The order of the low levels of two electrons on charges 3/2, 3/2 and 1 (line, R = 1.25 bohr)

Two electrons move in the continuum around fixed point charges: X(1), X(2) and X(3) lie on a line in that order, with spacing R, where R = 1.25. In atomic units Ĥ = h₁ + h₂ + 1/r₁₂, with h = −∇²/2 − (3/2)/r_X(1) − (3/2)/r_X(2) − 1/r_X(3). Energies omit the Coulomb energy among the centres, (3/2)/1.25 + (9/4)/1.25 + (3/2)/2.5 = 3.6. The point group is C∞v, of whose rotations about the z axis only multiples of 45° are used to sort the states. Levels are numbered 1¹Σ⁺, 2¹Σ⁺, … in each sector. How much of their order can be proved?

Bounds are rounded outwards (lower ones down, upper ones up). Gaps come from the printed numbers.

The states of h below −0.39 are counted by the eigenvalues above 1 of its Birman–Schwinger kernel. Expanding that in 1518 Sturmians, with a bound on the rest, shows that eigenvalue number 31 is at most 0.949, so there are only 30: 10×σ + 6×π + 3×δ + φ. Gaussian orbitals |i⟩ approximate those, and 5×σ + 3×π + δ more allow for correlation. Bounds on their residuals prove h ≥ Σ eᵢ|i⟩⟨i| − 0.39(1 − P), where P projects on all 43. These are the main ones used below, with their radius about the centre of charge, their mean inverse distance from each kind of centre (which shows where they sit) and their e:

orbital | √⟨r²⟩ | ⟨1/r_X(1)⟩ | ⟨1/r_X(2)⟩ | ⟨1/r_X(3)⟩ | e
1σ | 1.02 | 1.09 | 1.52 | 0.70 | −3.1716
2σ | 1.50 | 1.17 | 0.88 | 0.86 | −2.2066
1π | 1.92 | 0.58 | 0.67 | 0.51 | −1.4381
3σ | 2.15 | 0.59 | 0.85 | 0.82 | −1.4049
4σ | 2.7 | 0.55 | 0.47 | 0.50 | −1.0595
2π | 2.8 | 0.44 | 0.43 | 0.44 | −0.8974
5σ | 3.5 | 0.43 | 0.39 | 0.37 | −0.8821

Without repulsion a configuration has its bare energy, the sum of its e. A state with an electron outside P is only known to lie above −3.1716 − 0.39 = −3.5616, a ceiling on every bound from these orbitals. Bazley's projection restores part of the repulsion: by Cauchy–Schwarz, 1/r₁₂ is at least the operator that is (Q r₁₂ Q)⁻¹ on a set Q of configurations and 0 elsewhere, so that replacement lowers every level. Here Q holds all 1849 products, and the true Ĥ in the same space gives upper bounds (28 s). Each gap is relative to the level's distance below the one-electron ion at −3.171.

level | leading configuration (uncertified) | its bare energy | lower | upper | gap
1¹Σ⁺ | (1σ)² 95% | −3.1716 − 3.1716 = −6.3432 | −5.459 | −5.418 | 1.8%
1³Σ⁺ | 1σ 2σ 98% | −3.1716 − 2.2066 = −5.3782 | −4.816 | −4.807 | 0.55%
2¹Σ⁺ | 1σ 2σ 92% | −3.1716 − 2.2066 = −5.3782 | −4.548 | −4.507 | 3.1%
1³Π | 1σ 1π 96% | −3.1716 − 1.4381 = −4.6097 | −4.098 | −4.090 | 0.87%
2³Σ⁺ | 1σ 3σ 93% | −3.1716 − 1.4049 = −4.5765 | −4.094 | −4.086 | 0.87%
1¹Π | 1σ 1π 89% | −3.1716 − 1.4381 = −4.6097 | −4.029 | −4.012 | 2.0%
3¹Σ⁺ | 1σ 3σ 74% | −3.1716 − 1.4049 = −4.5765 | −4.003 | −3.970 | 4.1%
4¹Σ⁺ | 1σ 4σ 68% | −3.1716 − 1.0595 = −4.2311 | −3.854 | −3.845 | 1.3%
3³Σ⁺ | 1σ 4σ 89% | −3.1716 − 1.0595 = −4.2311 | −3.822 | −3.812 | 1.6%
4³Σ⁺ | 1σ 5σ 90% | −3.1716 − 0.8821 = −4.0537 | −3.732 | −3.724 | 1.4%
5¹Σ⁺ | 1σ 5σ 77% | −3.1716 − 0.8821 = −4.0537 | −3.718 | −3.701 | 3.2%
2³Π | 1σ 2π 89% | −3.1716 − 0.8974 = −4.0690 | −3.700 | −3.691 | 1.7%
2¹Π | 1σ 2π 87% | −3.1716 − 0.8974 = −4.0690 | −3.698 | −3.688 | 1.9%

The same calculation puts every other level at −3.681 or above, so exactly 5·1 + 2·2 + 4·3 + 2·6 = 33 states lie lower, counting each level's spin and spatial degeneracy. The proved order is 1¹Σ⁺ < 1³Σ⁺ < 2¹Σ⁺ < {1³Π, 2³Σ⁺} < 1¹Π < 3¹Σ⁺ < 4¹Σ⁺ < 3³Σ⁺ < 4³Σ⁺ < 5¹Σ⁺ < {2³Π, 2¹Π}, with overlapping enclosures in braces. Repulsion puts 2³Σ⁺ below 1¹Π, although 1σ 3σ starts 0.0332 above 1σ 1π.

Separate Temple–Lehmann bounds with correlated Gaussians narrow 1¹Σ⁺ to [−5.4220819, −5.4220602], 1³Σ⁺ to [−4.8082986, −4.8082608] and 1³Π to [−4.092109, −4.091866].

Where one configuration makes up at least half of both a triplet and a singlet of the same symmetry, the best of these enclosures test Hund's rule. The means are those of the pure configuration in each spin:

configuration | levels | ⟨r₁₂⟩ | ⟨1/r₁₂⟩ | singlet − triplet | lower level
1σ 2σ | 1³Σ⁺, 2¹Σ⁺ | 1.95, 1.35 | 0.594, 0.990 | [0.2602608, 0.3012986] | triplet
1σ 1π | 1³Π, 1¹Π | 2.12, 1.88 | 0.553, 0.689 | [0.062866, 0.080109] | triplet
1σ 3σ | 2³Σ⁺, 3¹Σ⁺ | 2.25, 2.15 | 0.525, 0.721 | [0.083, 0.124] | triplet
1σ 4σ | 3³Σ⁺, 4¹Σ⁺ | 2.65, 2.63 | 0.444, 0.490 | [−0.042, −0.023] | singlet
1σ 5σ | 4³Σ⁺, 5¹Σ⁺ | 3.37, 3.35 | 0.355, 0.397 | [0.006, 0.031] | triplet
1σ 2π | 2³Π, 2¹Π | 2.83, 2.81 | 0.417, 0.439 | [−0.007, 0.012] | undecided